Casimir bounds for Mn₈ as a polyhedron of 4 triangles and 4 quadrilaterals

All 8 sites are Mn²⁺ (s = 5/2). H = Σ J Sᵢ·Sⱼ over 14 bonds (model values, cm⁻¹):
J = 2 on 1–2, 1–7, 1–8, 2–3, 2–4, 3–4, 3–5, 3–8, 4–5, 4–7, 5–6, 6–7, 6–8, 7–8
Bound E₀, the lowest of its 1,679,616 energies, by splitting H into solvable pieces.

Bounds are rounded outwards (lower ones down, upper ones up). Gaps, the slack and its shares come from the printed numbers.

If H is a sum of pieces, E₀ is at least the sum of their lowest eigenvalues. S(A) sums the spins on the sites A, so S(A)² = Σ s(s+1) + 2Σ Sᵢ·Sⱼ. Two such spins of sizes a and b, coupled to c (written a ⊗ b → c), have S(A)·S(B) = [c(c+1) − a(a+1) − b(b+1)]/2. Images are under the 8 symmetries generated by (3 4)(7 8), (1 2)(3 7)(4 8)(5 6) and (1 5)(2 6)(3 7)(4 8).

Minimizing each bond, E₀ ≥ −14×2×(5/2)×(5/2 + 1) = −245. That would need S₃·S(2,4,5,8) = −4×8.75 = −35, below its minimum −27.5.

A star is a site with some of its neighbours. A linear program shares the couplings among stars:
  S₃·S(2,4,5,8) ≥ −(5/2)×(10 + 1) = −27.5; likewise S₄·S(2,3,5,7), S₇·S(1,4,6,8) and S₈·S(1,3,6,7)
  S₁·S(2,7,8) ≥ −(5/2)×(15/2 + 1) = −21.25; likewise S₂·S(1,3,4), S₅·S(3,4,6) and S₆·S(5,7,8)
Pairs in several pieces get their full J: 2×1 = 2 on 1–2, 1–7, 3–4, 3–8 (and pairs equivalent by symmetry). So E₀ ≥ −4×27.5 − 4×21.25 = −195. No weights do better: ⟨Sᵢ·Sⱼ⟩ = −8.75 on 1–2, 3–4, 5–6, 7–8; −6.25 on 1–7, 1–8, 2–3, 2–4, 3–5, 3–8, 4–5, 4–7, 6–7, 6–8 obeys all such inequalities at this energy. But it makes S(1,7,8)² = 26.25 + 2×(−2×6.25 − 8.75) = −16.25, below its minimum 0.75.

Adding triangles:
  S₃·S(2,5,8) ≥ −(5/2)×(15/2 + 1) = −21.25; likewise S₄·S(2,5,7), S₇·S(1,4,6) and S₈·S(1,3,6)
  0.5 S(1,7,8)² ≥ 0.5×(1/2)×(3/2) = 0.375; likewise S(2,3,4)², S(3,4,5)² and S(6,7,8)²
  2 S₁·S₂ ≥ −2×(5/2)×(5/2 + 1) = −17.5; likewise S₅·S₆
Pairs in several pieces get their full J: 2×1 = 2 on 1–7, 3–4, 3–8 (and pairs equivalent by symmetry). Subtract the squares' s(s+1) terms, 6×8.75 = 52.5. So E₀ ≥ −4×21.25 + 4×0.375 − 2×17.5 − 52.5 = −171. Bicliques such as S(1,3)·S(2,8) gain nothing.

S(A)², S(B)² and S(A)·S(B) commute, so mixed pieces are solvable too, bonded or not:
  (13/100) S(3,4)·S(2,5,7,8) + (29/200) S(3,4)² + (1/40) S(2,5,7,8)² is least at 4 ⊗ 10 → 6: (13/100)×(−44) + (29/200)×20 + (1/40)×110 = −7/100 [2 images]
  (14/25) S₃·S(2,4,5,8) + (23/200) S(2,4,5,8)² is least at 5/2 ⊗ 6 → 7/2: (14/25)×(−35/2) + (23/200)×42 = −497/100 [4 images]
  S₁·S(2,7,8) + (33/200) S(2,7,8)² is least at 5/2 ⊗ 15/2 → 5: (−85/4) + (33/200)×(255/4) = −1717/160 [4 images]
  −(3/5) S(1,6)·S(3,4) − (51/200) S(1,6)² + (3/10) S(3,4)² is least at 5 ⊗ 5 → 10: −(3/5)×25 − (51/200)×30 + (3/10)×30 = −273/20 [2 images]
  −(9/100) S₃·S(1,4,7) + (1/25) S(1,4,7)² is least at 5/2 ⊗ 5/2 → 5: −(9/100)×(25/4) + (1/25)×(35/4) = −17/80 [8 images]
  −(9/25) S(3,8)·S(4,7) + (3/20) S(3,8)² + (3/20) S(4,7)² is least at 5 ⊗ 5 → 10: −(9/25)×25 + (3/20)×30 + (3/20)×30 = 0
Pairs in several pieces get their full J: 2×1 = 2 on 1–2; 33/100 + 23/100 + 2/25 + 1/20 − 9/100 − 3/5 = 0 on 1–3; 2×23/100 + 1/20 − 51/100 = 0 on 1–6; 1 + 14/25 + 23/100 + 13/100 + 2/25 = 2 on 1–7; 3/5 + 2×14/25 + 2×33/100 + 29/100 + 1/20 − 4×9/100 − 9/25 = 2 on 3–4; 2×23/100 + 2×13/100 − 4×9/100 − 9/25 = 0 on 3–7; 2×14/25 + 3/10 + 2×13/100 + 4×2/25 = 2 on 3–8 (and pairs equivalent by symmetry). Subtract the squares' s(s+1) terms, (317/50)×(35/4) = 2219/40. So E₀ ≥ −2×7/100 − 4×497/100 − 4×1717/160 − 2×273/20 − 8×17/80 − 2219/40 = −7371/50.

Any state's mean energy bounds E₀ from above. A collinear state with 2, 5, 7, 8 down frustrates 3–4, 7–8 and gives −12×12.5 + 2×12.5 = −125. In a coupled state Sᵢ acts as gᵢS(A) (projection theorem), with g = 1 at first. Joining A to B adds the energy K times the product S(A)·S(B), where K = Σ J gᵢgⱼ over the bonds between them:
  Align S(1,4,6) to 15/2: g = 1/3.
  Align S(2,5,8) to 15/2: g = 1/3.
  S(2,5,8) with S₃, 15/2 ⊗ 5/2 → 5: product (30 − 63.75 − 8.75)/2 = −21.25, K = 3×2×(1/3) = 2, energy −42.5; g scales by (63.75 − 21.25)/30 = 17/12 and −5/12.
  S(2,3,5,8) with S₇, 5 ⊗ 5/2 → 15/2: product (63.75 − 30 − 8.75)/2 = 12.5, K = 2×(17/36) = 17/18, energy 425/36; g scales by (30 + 12.5)/63.75 = 2/3 and 1/3.
  S(1,4,6) with S(2,3,5,7,8), 15/2 ⊗ 15/2 → 0: product (0 − 63.75 − 63.75)/2 = −63.75, K = 6×2×(17/54)×(1/3) + 3×2×(1/3)×(1/3) + 2×(−5/18)×(1/3) = 47/27, energy −3995/36.
So E₀ ≤ −42.5 + 425/36 − 3995/36 = −425/3, with S = 0.

method | certified E₀ | relative gap to −144.62
14 bonds | ≥ −245.00 | 69%
+ 60 stars | ≥ −195.00 | 35%
+ 4 triangles | ≥ −171.00 | 18%
+ 7 bicliques | ≥ −171.00 | 18%
21 pieces as above | ≥ −147.42 | 1.9%
best mixed pieces found (0.1 s) | ≥ −147.31 | 1.9%
SDP, ⟨O†O⟩ ≥ 0 for O linear in the spins (8 moments, <0.1 s) | ≥ −175.01 | 21%
SDP, O quadratic (84 moments, 0.1 s) | ≥ −145.18 | 0.39%
collinear | ≤ −125.00 | 14%
coupled | ≤ −141.66 | 2.0%
matrix-product state (80 multiplets kept, S = 0, 1 s) | ≤ −144.62 | 0

Uncertified ⟨Sᵢ·Sⱼ⟩, averaged over images, in the matrix-product state (coupled state in brackets): −7.06 (−6.69) on 1–2, −6.60 (−6.89) on 1–7, 4.76 (5.90) on 3–4, −7.46 (−7.08) on 3–8. The last split's slack, −144.62 + 147.42 = 2.8, divides among its pieces by how far their means in that state (from unrounded correlations) exceed their minima:
piece | mean | minimum | share with images
S₁·S(2,7,8) + 0.165 S(2,7,8)² | −10.55 | −1717/160 | 26%
−0.6 S(1,6)·S(3,4) − 0.255 S(1,6)² + 0.3 S(3,4)² | −13.29 | −13.65 | 26%
−0.36 S(3,8)·S(4,7) + 0.15 S(3,8)² + 0.15 S(4,7)² | 0.50 | 0 | 18%
0.56 S₃·S(2,4,5,8) + 0.115 S(2,4,5,8)² | −4.870 | −4.97 | 14%
−0.09 S₃·S(1,4,7) + 0.04 S(1,4,7)² | −0.167 | −0.2125 | 13%
0.13 S(3,4)·S(2,5,7,8) + 0.145 S(3,4)² + 0.025 S(2,5,7,8)² | −0.022 | −0.07 | 3%